A quantum dot of 20 unit cubes in four layers

Layer 1:
· · · · ·
· A · · ·
· · · · ·
B C · · ·

Layer 2:
· · · · ·
· D · · ·
· E F G H
· I · · ·

Layer 3:
· J · · ·
· K L · ·
· M N O P
· · · · ·

Layer 4:
· · · · ·
Q R · · ·
· S T · ·
· · · · ·

Layers are stacked along z, with x to the right and y up the page. Bound the lowest eigenvalue λ of the continuum −∇² in the union of A to T, with ψ = 0 on its surface. Then bound the probabilities of some well-occupied cubes.

Bounds, including those on probabilities, are rounded outwards (lower ones down, upper ones up). Gaps and the probabilities' ranges come from the printed bounds.

Enlarging the dot lowers λ, so the enclosing 5×4×4 box gives λ ≥ π²(1/25 + 1/16 + 1/16) ≥ 1.628. The ball of the same volume 20, with a radius just under 1.6839, lies lower too (Faber–Krahn), so λ ≥ π²/1.6839² ≥ 3.480. Along a wall-to-wall chord of length ℓ, the kinetic energy is at least π²/ℓ² per unit probability. Summed over the axis-parallel chords through a point, 1/ℓ² is 1/16 + 1/9 + 1/9 = 41/144 in E and M; 1/16 + 1/9 + 1/4 = 61/144 in K and N; 1/16 + 1/4 + 1/4 = 9/16 in R; 1/9 + 1/4 + 1/4 = 11/18 in S; 1/16 + 1/9 + 1 = 169/144 in D and F; 1/16 + 1/4 + 1 = 21/16 in G, H, O and P; and no less in A, B, C, I, J, L, Q and T. So λ ≥ 41π²/144 ≥ 2.810.

A plane section, which costs at least its own lowest level (certified separately), can replace two of the chords. Each cube then pays for its section and for the chord normal to it.

normal | sections and their lower bounds | a cheapest cube | λ ≥
x | ACDEIJKMRS 3.13; FLNT 8.10; GO, HP 12.33; B, Q 19.73 | E: 3.13 + π²/16 | 3.74
y | EFGHMNOPST 2.53; ADKLQR 7.65; BCI 9.58; J 19.73 | E: 2.53 + π²/9 | 3.62
z | JKLMNOP 4.48; DEFGHI 7.99; QRST 8.58; BC 12.33; A 19.73 | K: 4.48 + π²/16 | 5.09

The inscribed 4×1×2 box EFGHMNOP gives λ ≤ 21π²/16 ≤ 12.96. A better trial state mixes the normalized ground states of four boxes, each extended by zero: u₁ on EFGHMNOP (4×1×2, level 12.96), u₂ on DEKMRS (1×2×3, level 13.44), u₃ on EFMNST (2×1×3, level 13.44) and u₄ on KLMN (2×2×1, level 14.81). Where they overlap, (∫uᵢuⱼ, ∫∇uᵢ·∇uⱼ) is (0.116, 0.489) for u₁u₂; (0.486, 5.64) for u₁u₃; (0.216, 1.21) for u₁u₄; (0.360, 2.18) for u₂u₃; (0.429, 2.60) for u₂u₄ and u₃u₄. These are rounded to the safe side, and ψ = 4u₁ + 10u₂ + 9u₃ + 8u₄ has ∫ψ² ≥ 514.312 and ∫|∇ψ|² ≤ 5293.28, so λ ≤ 10.30.

Hersch's method gives each shared face its own number p, and adds p∫ψ² over that face to the energy on one side and −p∫ψ² on the other, which changes nothing in total. Each cube then separates into intervals with these Robin coefficients at their ends (∞ at walls), and λ is at least the lowest cube's level. The table gives each interval's two coefficients and its ground state, with rounded constants and coordinates measured within the cube, and adds up the exact levels, each rounded down.

cube | x ends: ground state | y | z | level ≥
A | (∞, ∞): sin(πx) | (∞, ∞): sin(πy) | (∞, −3.4): sinh(3.39z) | 9.86 + 9.86 − 11.51 = 8.21
B | (∞, −3.4): sinh(3.39x) | (∞, ∞): sin(πy) | (∞, ∞): sin(πz) | −11.51 + 9.86 + 9.86 = 8.21
C | (3.4, ∞): sin(2.51(1−x)) | (∞, ∞): sin(πy) | (∞, −2.9): sinh(2.88z) | 6.28 + 9.86 − 8.31 = 7.83
D | (∞, ∞): sin(πx) | (−0.8, ∞): sin(0.759(1−y)) | (3.4, −1.7): sinh(1.66z + 0.53) | 9.86 + 0.57 − 2.75 = 7.68
E | (∞, 1): sin(2.03x) | (2.8, 0.8): sin(1.54y + 0.50) | (∞, −0.6): sin(1.05z) | 4.11 + 2.38 + 1.10 = 7.59
F | (−1, 1.3): sinh(0.956(1−x) + 0.94) | (∞, ∞): sin(πy) | (∞, −1.4): sinh(1.14z) | −0.92 + 9.86 − 1.31 = 7.63
G | (−1.3, 2.3): sinh(1.24(1−x) + 0.60) | (∞, ∞): sin(πy) | (∞, −1.2): sinh(0.790z) | −1.53 + 9.86 − 0.63 = 7.70
H | (−2.3, ∞): sinh(2.25(1−x)) | (∞, ∞): sin(πy) | (∞, 0.2): sin(1.69z) | −5.06 + 9.86 + 2.85 = 7.65
I | (∞, ∞): sin(πx) | (∞, −2.8): sinh(2.78y) | (2.9, ∞): sin(2.44(1−z)) | 9.86 − 7.72 + 5.96 = 8.10
J | (∞, ∞): sin(πx) | (−3.4, ∞): sinh(3.39(1−y)) | (∞, ∞): sin(πz) | 9.86 − 11.51 + 9.86 = 8.21
K | (∞, 1.4): sin(2.15x) | (−0.4, 3.4): sin(0.893(1−y) + 0.26) | (1.7, 1.1): cos(1.49z − 0.85) | 4.61 + 0.79 + 2.21 = 7.61
L | (−1.4, ∞): sinh(1.14(1−x)) | (−1.3, ∞): sinh(0.978(1−y)) | (∞, ∞): sin(πz) | −1.31 − 0.96 + 9.86 = 7.59
M | (∞, 0.4): sin(1.79x) | (∞, 0.4): sin(1.79y) | (0.6, 0.8): cos(1.12z − 0.49) | 3.20 + 3.20 + 1.24 = 7.64
N | (−0.4, 2.5): sin(0.797(1−x) + 0.31) | (∞, 1.3): sin(2.12y) | (1.4, 1.7): cos(1.56z − 0.73) | 0.63 + 4.49 + 2.43 = 7.55
O | (−2.5, 2.1): cosh(2.50(1−x) + 1.2) | (∞, ∞): sin(πy) | (1.2, ∞): sin(2.09(1−z)) | −6.27 + 9.86 + 4.37 = 7.96
P | (−2.1, ∞): sinh(2.03(1−x)) | (∞, ∞): sin(πy) | (−0.2, ∞): sin(1.43(1−z)) | −4.12 + 9.86 + 2.05 = 7.79
Q | (∞, −3.4): sinh(3.39x) | (∞, ∞): sin(πy) | (∞, ∞): sin(πz) | −11.51 + 9.86 + 9.86 = 8.21
R | (3.4, ∞): sin(2.51(1−x)) | (−0.3, ∞): sin(1.35(1−y)) | (−1.1, ∞): sinh(0.553(1−z)) | 6.28 + 1.82 − 0.31 = 7.79
S | (∞, 0.9): sin(1.99x) | (∞, 0.3): sin(1.74y) | (−0.8, ∞): sin(0.759(1−z)) | 3.97 + 3.03 + 0.57 = 7.57
T | (−0.9, ∞): sin(0.542(1−x)) | (∞, ∞): sin(πy) | (−1.7, ∞): sinh(1.55(1−z)) | 0.29 + 9.86 − 2.42 = 7.73

Hence λ ≥ 7.55, set by N, which beats the planes' 5.09. Subdividing tightens this. Each row below uses the optimal p on its grid for the lower bound, and Rayleigh–Ritz with piecewise triquadratic functions for the upper one. Graded parts grow as 1:3:5 from both ends.

parts per side | numbers p | functions | lower | upper | gap/upper | time
1 | 26 | 53 | 7.64 | 8.97 | 15% | 10 ms
2 equal | 344 | 795 | 7.91 | 8.75 | 9.6% | 60 ms
4 equal | 3296 | 8183 | 8.23 | 8.65 | 4.9% | 0.7 s
4 graded | 3296 | 8183 | 8.34 | 8.62 | 3.2% | 0.8 s
6 graded | 11736 | 29843 | 8.46 | 8.60 | 1.6% | 7.3 s

Add a potential ±v where the ground state has probability P. As a trial state it gives λ(±v) ≤ λ ± vP, so with λ ≤ 8.60, Hersch's lower bounds on λ(+v) and λ(−v) confine P.

place | v | λ(+v) ≥ | λ(−v) ≥ | proved range of P | best trial state
M | 5 | 9.42 | 6.62 | 16.4% to 39.6% | 28.5%
N | 5 | 9.05 | 6.79 | 9.0% to 36.2% | 20.3%
K | 5 | 8.99 | 6.89 | 7.8% to 34.2% | 18.5%